Bounds on the lowest ²A₁ and ⁴B₂ levels of BeHe₂⁵⁺ (isosceles triangle with apex angle 30°, R = 1 bohr)

Three electrons move in the continuum around fixed nuclei: He(1) and He(2) are each a distance R from Be, at an angle of 30°, where R = 1. In atomic units Ĥ = h₁ + h₂ + h₃ + 1/r₁₂ + 1/r₁₃ + 1/r₂₃, with h = −∇²/2 − 2/r_He(1) − 4/r_Be − 2/r_He(2). Energies omit the nuclear repulsion, 4/0.5176 + 2·8/1 ≈ 23.73. The point group is C2v, with He(1) at (0, 0.26, −0.48), Be at (0, 0, 0.48) and He(2) at (0, −0.26, −0.48). In each of the sectors ²A₁ (totally symmetric) and ⁴B₂ (transforming like y), the levels are E₀ ≤ E₁ ≤ …, with each multiplet counted once. Enclose E₀.

Bounds are rounded outwards (lower ones and ρ down, upper ones up). Percentage gaps come from the printed numbers.

The simplest bound unites the centres. With the hydrogen-like g_A = −∇²/2 − 8/r_A, h = (1/4)g_He(1) + (1/2)g_Be + (1/4)g_He(2), so dropping the repulsion and filling each g's shells gives at least −72 for doublets (1s² 2s) and −48 for quartets (1s 2s 2p). The states of h below −1.6 are counted by the eigenvalues above 1 of its Birman–Schwinger kernel. Expanding that in 1950 Sturmians, with a bound on the rest, shows that eigenvalue number 30 is at most 0.956, so there are only 29: 12×a₁ + 7×b₂ + 7×b₁ + 3×a₂. Gaussian orbitals |i⟩ approximate those, and 3×a₁ + 2×b₂ + 2×b₁ more allow for correlation. Bounds on their residuals prove h ≥ Σ eᵢ|i⟩⟨i| − 1.6(1 − P), where P projects on all 36. These are the main ones used below, with their radius about the centre of charge, their mean inverse distance from each kind of centre (which shows where they sit) and their e:

orbital | √⟨r²⟩ | ⟨1/r_He(1)⟩ | ⟨1/r_Be⟩ | e
1a₁ | 0.596 | 1.21 | 3.67 | −12.250
2a₁ | 0.720 | 2.31 | 1.56 | −9.233
1b₂ | 0.944 | 1.40 | 1.11 | −5.973
1b₁ | 1.01 | 1.06 | 1.17 | −5.513
3a₁ | 1.4 | 0.80 | 1.07 | −4.522
4a₁ | 1.2 | 1.11 | 1.17 | −4.193
2b₂ | 1.3 | 1.01 | 1.01 | −3.881
1a₂ | 1.6 | 0.72 | 0.71 | −3.145
3b₂ | 2.1 | 0.67 | 0.61 | −2.900
4b₂ | 2.6 | 0.55 | 0.54 | −2.119

Without repulsion a configuration has its bare energy, the sum of its e. Bazley's projection restores part of the repulsion: by Cauchy–Schwarz, 1/r₁₂ is at least the operator that is (Q r₁₂ Q)⁻¹ on a set Q of orbital pairs and 0 elsewhere. One use of it is to split Ĥ into pairs, as half the sum of hᵢ + hⱼ + 2/rᵢⱼ. Each term is then above −19.483 (³A₁) as a triplet and −20.945 (¹A₁) as a singlet. That gives (3/4)(−19.483 − 20.945) ≥ −30.321 for doublets, which have on average 3/2 pairs of each kind, and (3/2)(−19.483) ≥ −29.225 for quartets, whose three pairs are all triplets. With the three projected repulsions kept together, a state with an electron outside P is only known to lie above the other two electrons' bound plus that electron's −1.6. That is a ceiling on the bounds, at −22.589 − 1.6 = −24.189 for doublets and −20.470 − 1.6 = −22.070 for quartets. With all pairs in Q, the sectors with the lowest bounds are:

sector | lowest configuration | bare | configurations | E₀ ≥
²A₁ | (1a₁)² 2a₁ | −12.250 − 12.250 − 9.233 = −33.733 | 4171 | −29.540
²B₂ | (1a₁)² 1b₂ | −12.250 − 12.250 − 5.973 = −30.473 | 3885 | −26.587
²B₁ | (1a₁)² 1b₁ | −12.250 − 12.250 − 5.513 = −30.013 | 3885 | −26.151
²A₂ | (1a₁)² 1a₂ | −12.250 − 12.250 − 3.145 = −27.645 | 3599 | −24.481
⁴B₂ | 1a₁ 2a₁ 1b₂ | −12.250 − 9.233 − 5.973 = −27.456 | 1785 | −24.510
⁴B₁ | 1a₁ 2a₁ 1b₁ | −12.250 − 9.233 − 5.513 = −26.996 | 1785 | −24.104
⁴A₁ | 1a₁ 2a₁ 3a₁ | −12.250 − 9.233 − 4.522 = −26.005 | 1823 | −23.480
⁴A₂ | 1a₁ 2a₁ 1a₂ | −12.250 − 9.233 − 3.145 = −24.628 | 1747 | −22.371

The next bare energies in ²A₁ are 1a₁ (2a₁)² at −30.716, (1a₁)² 3a₁ at −29.022 and (1a₁)² 4a₁ at −28.693. The next bare energies in ⁴B₂ are 1a₁ 2a₁ 2b₂ at −25.364, 1a₁ 2a₁ 3b₂ at −24.383 and 1a₁ 2a₁ 4b₂ at −23.602. With Q limited to pairs of the lowest orbitals (46 s in all), the ceiling and the first two levels' bounds are:

orbitals | ²A₁ ceiling | E₀ ≥ | E₁ ≥ | ⁴B₂ ceiling | E₀ ≥ | E₁ ≥
2 | −24.395 | −29.960 | −27.414 | −22.154 | −26.528 | −24.436
3 | −24.390 | −29.953 | −27.406 | −22.154 | −24.746 | −24.436
4 | −24.386 | −29.948 | −27.404 | −22.154 | −24.746 | −24.436
6 | −24.344 | −29.844 | −27.308 | −22.122 | −24.705 | −24.404
9 | −24.335 | −29.815 | −27.252 | −22.116 | −24.658 | −23.417
13 | −24.331 | −29.809 | −27.249 | −22.115 | −24.628 | −22.900
29 | −24.315 | −29.771 | −27.205 | −22.106 | −24.600 | −22.859
32 | −24.256 | −29.659 | −27.093 | −22.084 | −24.556 | −22.815
36 | −24.189 | −29.540 | −26.999 | −22.070 | −24.510 | −22.796

For a normalized ψ of K symmetrized correlated Gaussians, λ = ⟨Ĥ⟩ is an upper bound and r = (Ĥ − λ)ψ is the residual. If λ < ρ ≤ E₁, then (Ĥ − E₀)(Ĥ − ρ) ≥ 0, which gives Temple's E₀ ≥ λ − ‖r‖²/(ρ − λ). Even with half its kinetic energy, h is certified to stay above −22. So with T the electrons' kinetic energy and any s > 0, Ĥ + c ≥ (T + s)/2 for c = 66 + s/2. Dividing the product by Ĥ + c discounts the residual's short wavelengths, and gives the weighted bound E₀ ≥ λ − μ(ρ + c)/(ρ − λ) for a certified μ ≥ 2⟨r|(T + s)⁻¹|r⟩. Both norms are rounded up far enough to cover the rounding of λ.

²A₁ has ρ = −26.999, s = 20 and c = 76:

K | λ | ‖r‖² | μ | Temple's bound | weighted bound | seconds
2 | −27.164 | 111 | 1.61 | −699.9 | −505.295 | 0.2
4 | −28.594 | 137 | 0.997 | −114.5 | −59.224 | 0.5
8 | −29.038 | 98.6 | 0.406 | −77.4 | −38.795 | 1
16 | −29.194 | 63.2 | 0.154 | −58.0 | −32.632 | 2.3
32 | −29.273 | 40.2 | 0.0452 | −47.0 | −30.247 | 6.5
64 | −29.292 | 15.5 | 0.00846 | −36.06 | −29.473 | 22
128 | −29.2955 | 7.68 | 0.00196 | −32.64 | −29.3374 | 77

In the last row ρ − λ = 2.2965, so the weighted bound subtracts 0.00196·49.001/2.2965 ≤ 0.0419.

⁴B₂ has ρ = −22.796, s = 20 and c = 76:

K | λ | ‖r‖² | μ | Temple's bound | weighted bound | seconds
2 | −23.659 | 95.4 | 0.907 | −134.3 | −79.576 | 0.1
4 | −24.032 | 69.5 | 0.437 | −80.3 | −42.843 | 0.3
8 | −24.279 | 54.7 | 0.233 | −61.2 | −32.639 | 0.9
16 | −24.383 | 40.1 | 0.0968 | −49.7 | −27.629 | 2.3
32 | −24.428 | 25.1 | 0.0335 | −39.9 | −25.521 | 6.3
64 | −24.442 | 12.6 | 0.00932 | −32.10 | −24.744 | 20
128 | −24.4458 | 6.83 | 0.00258 | −28.59 | −24.5291 | 77

In the last row ρ − λ = 1.6498, so the weighted bound subtracts 0.00258·53.204/1.6498 ≤ 0.0833.

Here are the lower bounds together. In brackets is each one's gap to the best upper bound, relative to the ionization energy (the ion's ground energy, from a separate trial function, less this level's upper bound: −22.447 + 29.295 = 6.848 for ²A₁) and the mean electron repulsion (2.889 for ⁴B₂).

method | ²A₁ | ⁴B₂
united centres | −72 (624%) | −48 (815%)
bare | −33.733 (65%) | −27.456 (104%)
pairs | −30.321 (15%) | −29.225 (165%)
Bazley, 36 orbitals | −29.540 (3.6%) | −24.510 (2.2%)
Temple | −32.64 (49%) | −28.59 (143%)
weighted | −29.3374 (0.61%) | −24.5291 (2.9%)
E₀ ∈ | [−29.3374, −29.2955] | [−24.510, −24.4458]

⁴B₂ − ²A₁ is in [4.7855, 4.8916], and the first row whose bound on ⁴B₂ proves that order is "bare". Adding at least 23.727 for the centres puts ²A₁ above −5.611, at least 9.986 above separated ground-state Be²⁺ + He⁺ + He²⁺ (at most −(4 − 5/16)² − 2 ≤ −15.597, by a screened 1s² trial function). Adding at least 23.727 for the centres puts ⁴B₂ above −0.783, at least 11.217 above separated ground-state Be³⁺ + He⁺ + He⁺ (−8 − 2 − 2 = −12). The lowest doublet is ²A₁, as the same methods give ²B₂ ≥ −26.587, ²B₁ ≥ −26.151 and ²A₂ ≥ −24.481. The lowest quartet is ⁴B₂, as the same methods give ⁴B₁ ≥ −24.104, ⁴A₁ ≥ −23.480 and ⁴A₂ ≥ −22.371. The last trial functions have these means, which are not bounds (Σ runs over the electrons or their pairs, and equivalent centres are averaged):

state | kinetic energy | r₁₂ | Σ1/rᵢⱼ | Σ1/r_He(1) | Σ1/r_Be
²A₁ | 18.124 | 0.951 | 4.208 | 4.726 | 8.180
⁴B₂ | 16.250 | 1.19 | 2.889 | 4.747 | 6.149